A particle in a polyiamond of 21 triangles

·· ·· ▲A ·· ▲B ·· ··
▼C ▲D ▼E ▲F ▼G ▲H ··
▲I ▼J ▲K ▼L ▲M ▼N ▲O
▼P ▲Q ▼R ▲S ▼T ▲U ··

These equilateral triangles of side 1 are joined along their common edges. Bound the lowest eigenvalue λ₁ of the continuum −∇² with hard walls. Where is the particle?

Bounds are rounded outwards (lower ones down, upper ones up), and the tabulated levels μ are rounded down. Gaps come from the printed bounds.

The area is 21√3/4, so Faber–Krahn gives λ₁ ≥ 1.998. Along the three lattice directions, chord lengths ℓ are at most (4, 4, 4) in L; (4, 4, 3) in F, K and M; (4, 3, 3) in E, G, J, N, R and T. Each chord costs at least π²/ℓ², |∇ψ|² is 2/3 of the three squared derivatives' sum, and no triangle, listed or not, has a smaller Σ1/ℓ² than the first, so λ₁ ≥ (2π²/3)(1/16 + 1/16 + 1/16) ≥ 1.233.

Crouzeix–Raviart functions are linear on each triangle and match only at edge midpoints. Their lowest level μ obeys μu = 16u − 4s, where s sums u over the other edges of an edge's two triangles. By Collatz–Wielandt, the largest s/u for any positive u on the 24 inner edges bounds μ from below:

edge | u | s | s/u ≤
AE | 37 | 57 + 70 = 127 | 3.433
BG | 29 | 64 + 37 = 101 | 3.483
CD | 33 | 57 + 59 = 116 | 3.516
DE | 57 | 37 + 33 + 59 + 70 = 199 | 3.492
DJ | 59 | 33 + 57 + 43 + 74 = 207 | 3.509
EF | 70 | 37 + 57 + 64 + 88 = 246 | 3.515
FG | 64 | 29 + 70 + 88 + 37 = 224 | 3.500
FL | 88 | 70 + 64 + 90 + 85 = 309 | 3.512
GH | 37 | 29 + 64 + 35 = 128 | 3.460
HN | 35 | 37 + 59 + 27 = 123 | 3.515
IJ | 43 | 59 + 17 + 74 = 150 | 3.489
IP | 17 | 43 + 15 = 58 | 3.412
JK | 74 | 59 + 43 + 90 + 68 = 260 | 3.514
KL | 90 | 88 + 74 + 68 + 85 = 315 | 3.500
KR | 68 | 74 + 90 + 35 + 40 = 239 | 3.515
LM | 85 | 88 + 90 + 59 + 60 = 297 | 3.495
MN | 59 | 35 + 85 + 60 + 27 = 207 | 3.509
MT | 60 | 85 + 59 + 37 + 28 = 209 | 3.484
NO | 27 | 35 + 59 = 94 | 3.482
PQ | 15 | 17 + 35 = 52 | 3.467
QR | 35 | 68 + 15 + 40 = 123 | 3.515
RS | 40 | 68 + 35 + 37 = 140 | 3.500
ST | 37 | 60 + 40 + 28 = 128 | 3.460
TU | 28 | 60 + 37 = 97 | 3.465

So μ ≥ 16 − 4×116/33 = 64/33, from CD. Liu's bound 1/λ₁ ≤ 1/μ + (0.1893h)² allows for what such functions miss on triangles of side h. With h = 1 it gives λ₁ ≥ 1.813. From above, take a continuous piecewise linear ψ with these values on the lattice with h = 1/2, where dots lie on the wall:

             ·       ·
           ·   ·   ·   ·
 ·   ·   ·   4   ·   3   ·
   ·   3   8  10   9   6   ·
     ·   9  14  15  12   6   ·
   ·   7  14  17  15   9   3   ·
 ·   4  10  14  14   9   ·   ·   ·
   ·   4   7   8   7   3   ·
     ·   ·   ·   ·   ·   ·   ·

With Σψ² = 2622 and Σψψ′ = 6656 over neighbouring pairs, λ₁ ≤ 32(7866 − 6656)/(7866 + 6656) ≤ 2.667. On finer meshes, the same two methods give:

h | edges | μ | lower | upper | gap/upper | time
1/2 | 111 | 2.2648 | 2.219 | 2.659 | 17% | 10 ms
1/4 | 474 | 2.3619 | 2.349 | 2.503 | 6.2% | 20 ms
1/8 | 1956 | 2.399 | 2.395 | 2.453 | 2.4% | 40 ms
1/16 | 7944 | 2.413 | 2.412 | 2.435 | 0.94% | 0.4 s (also bounding λ₂ to λ₅)

Given λ₂ ≥ 5.58 from the last mesh, Lehmann–Goerisch with 1813 quartic functions narrows this to 2.423756 ≤ λ₁ ≤ 2.423840.

From the largest down, the probabilities in the best trial state, and in brackets those of the Crouzeix–Raviart eigenvector at h = 1 (both uncertified), are L 18.3% (16.6%), K 16.2% (13.2%), F 10.8% (12.0%), M 10.0% (10.1%), J 8.4% (7.9%), R 7.1% (5.4%), E 4.9% (6.8%), D 4.5% (5.6%), T 3.8% (4.0%), G 3.4% (4.4%), N 3.2% (3.8%), S 2.7% (2.1%) and the other nine together 6.7% (8.1%).